Limits on short-range order in an alloy on the rectangular lattice

The infinite rectangular lattice consists of the integer points (x, y), with metric R² = x² + 2y². A fraction θ of the sites hold solute atoms (n = 1), and the rest host atoms (n = 0). Each symmetry class of pairs has a mean P = ⟨nᵢnⱼ⟩ and a Warren–Cowley parameter α = (P − θ²)/(θ − θ²).

class | R² | example | pairs per site
1 | 1 | (0,0) to (1,0) | 1
2 | 2 | (0,0) to (0,1) | 1
4 | 4 | (0,0) to (2,0) | 1
6 | 8 | (0,0) to (0,2) | 1

Bound α₆ from both sides, over all arrangements with (θ, α₁, α₂, α₄) = (1/4, 0.7, 0.05, 0.75), (2/5, −0.25, −0.5, 0.25) or (1/4, −0.3, 0.35, 0).

An inequality that holds in every state of a small cluster can be averaged over all the cluster's symmetry images. That makes it a linear constraint on the moments (θ, P₁, P₂, P₄, P₆) in any configuration, periodic or not. Below, a, b, c, … are the values on a cluster's sites, in order, and brackets give the classes of their pairs. Coexisting domains of periodic structures attain any weighted mean of their moments.

For (1/4, 0.7, 0.05, 0.75), P = (1 + 3α)/16.
Trivially P₁ ≥ 0, so α₁ ≥ −1/3. Let I be the pure host, with moments (0, 0, 0, 0, 0). Let II be solute atoms only where x ≡ 0 mod 3 (3-site cell), with moments (1/3, 0, 1/3, 0, 1/3). The mixture (1/4) I + (3/4) II attains it.
On the pair a (0,0), b (1,0) [in class 1], L₁ = ⟨b(1−a)⟩ = θ − P₁ ≥ 0.
P₁ = θ − L₁ ≤ 1/4, so α₁ ≤ 1. Let III be the pure solute, with moments (1, 1, 1, 1, 1). The mixture (3/4) I + (1/4) III attains it.

Now fix α₁ = 0.7, so that P₁ = 31/160.
Trivially P₂ ≥ 0, so α₂ ≥ −1/3. Let IV be solute atoms only where x − y ≡ 0 mod 3 (3-site cell), with moments (1/3, 0, 0, 0, 0). Let V be solute atoms only where y ≡ 0 mod 2 (2-site cell), with moments (1/2, 1/2, 0, 1/2, 1/2). The mixture (71/160) I + (27/160) IV + (31/80) V attains it.
On (0,0), (0,1) [in class 2], L₂ = ⟨b(1−a)⟩ = θ − P₂ ≥ 0.
P₂ = θ − L₂ ≤ 1/4, so α₂ ≤ 1. Let VI be solute atoms only where x ≡ 0 mod 2 (2-site cell), with moments (1/2, 0, 1/2, 1/2, 1/2). The mixture (111/160) I + (9/80) VI + (31/160) III attains it.

Now fix α₂ = 0.05, so that P₁ = 31/160 and P₂ = 23/320.
On the straight row a (0,0), b (1,0), c (2,0) [ab, bc in class 1; ac in 4], the integer N = a−b+c has ⟨N⟩ = θ and ⟨N²⟩ = 3θ − 4P₁ + 2P₄, so N(N−1) ≥ 0 gives L₃ = θ − 2P₁ + P₄ ≥ 0.
P₄ = 2P₁ + L₃ − θ ≥ 11/80, so α₄ ≥ 2/5. Let VII be solute atoms only where x + 2y ≡ 0, 1 mod 4 (4-site cell), with moments (1/2, 1/4, 0, 0, 1/2). The mixture (183/320) I + (9/40) VII + (21/160) V + (23/320) III attains it.
On (0,0), (2,0) [in class 4], L₄ = ⟨b(1−a)⟩ = θ − P₄ ≥ 0.
P₄ = θ − L₄ ≤ 1/4, so α₄ ≤ 1. Let VIII be solute atoms only where x + y ≡ 0 mod 2 (2-site cell), with moments (1/2, 0, 0, 1/2, 1/2). The mixture (183/320) I + (9/80) VIII + (39/160) V + (23/320) III attains it.

Now fix α₄ = 0.75, so that P₁ = 31/160, P₂ = 23/320 and P₄ = 13/64.
Trivially P₆ ≥ 0, so α₆ ≥ −1/3. Let IX be solute atoms only where 3x + 2y ≡ 0, 1 mod 6 (6-site cell), with moments (1/3, 0, 0, 1/3, 0). Let X be solute atoms only where y ≡ 0 mod 3 (3-site cell), with moments (1/3, 1/3, 0, 1/3, 0). Let XI be solute atoms only where y ≡ 0, 1 mod 4 (4-site cell), with moments (1/2, 1/2, 1/4, 1/2, 0). The mixture (63/160) I + (9/64) IV + (9/320) IX + (3/20) X + (23/80) XI attains it.
On (0,0), (0,2) [in class 6], L₅ = ⟨b(1−a)⟩ = θ − P₆ ≥ 0.
P₆ = θ − L₅ ≤ 1/4, so α₆ ≤ 1. The mixture (183/320) I + (21/320) VIII + (3/32) VII + (63/320) V + (23/320) III attains it. These bounds on α₆ span 100% of a lone pair's range, −1/3 to 1.

For (2/5, −0.25, −0.5, 0.25), P = (4 + 6α)/25, so P₁ = 1/10, P₂ = 1/25 and P₄ = 11/50.
On (0,0), (0,1), (0,2) [ab, bc in 2; ac in 6], (a+b+c−1)(a+b+c−2) ≥ 0 gives L₆ = 1 − 3θ + 2P₂ + P₆ ≥ 0.
P₆ = 3θ + L₆ − 1 − 2P₂ ≥ 3/25, so α₆ ≥ −1/6. Let XII be solute atoms only where x − y ≡ 0, 1 mod 4 (4-site cell), with moments (1/2, 1/4, 1/4, 0, 0). The mixture (3/10) IV + (3/10) IX + (3/25) VIII + (4/25) XII + (3/25) V attains it.
P₆ = θ − L₅ ≤ 2/5, so α₆ ≤ 1. The mixture (1/5) I + (17/50) VIII + (2/25) VI + (9/25) VII + (1/50) V attains it. These bounds on α₆ span 70% of a lone pair's range, −2/3 to 1.

For (1/4, −0.3, 0.35, 0), P = (1 + 3α)/16, so P₁ = 1/160, P₂ = 41/320 and P₄ = 1/16.
On the sites of L₆, (a−b+c)(a−b+c−1) ≥ 0 gives L₇ = θ − 2P₂ + P₆ ≥ 0.
P₆ = 2P₂ + L₇ − θ ≥ 1/160, so α₆ ≥ −3/10. Let XIII be solute atoms only where 2x − y ≡ 0, 1 mod 6 (6-site cell), with moments (1/3, 0, 1/6, 0, 0). Let XIV be solute atoms only where 5x + 3y ≡ 0, 1, 2, 3, 4, 5 mod 15 (15-site cell), with moments (2/5, 1/15, 1/5, 1/15, 0). Let XV be solute atoms only where 2x + y ≡ 0, 1 mod 4 (4-site cell), with moments (1/2, 0, 1/4, 1/2, 0). The mixture (13/40) I + (15/32) XIII + (3/32) XIV + (1/10) XV + (1/80) VI attains it.
P₆ = θ − L₅ ≤ 1/4, so α₆ ≤ 1. Let XVI be solute atoms only where 2x + 3y ≡ 0, 1 mod 6 (6-site cell), with moments (1/3, 0, 0, 0, 1/3). The mixture (13/40) I + (21/64) XVI + (63/320) II + (1/8) VI + (1/40) VII attains it. These bounds on α₆ span 98% of a lone pair's range, −1/3 to 1.

The searches whose results were kept took 0.03 s, with candidate clusters and inequalities already listed.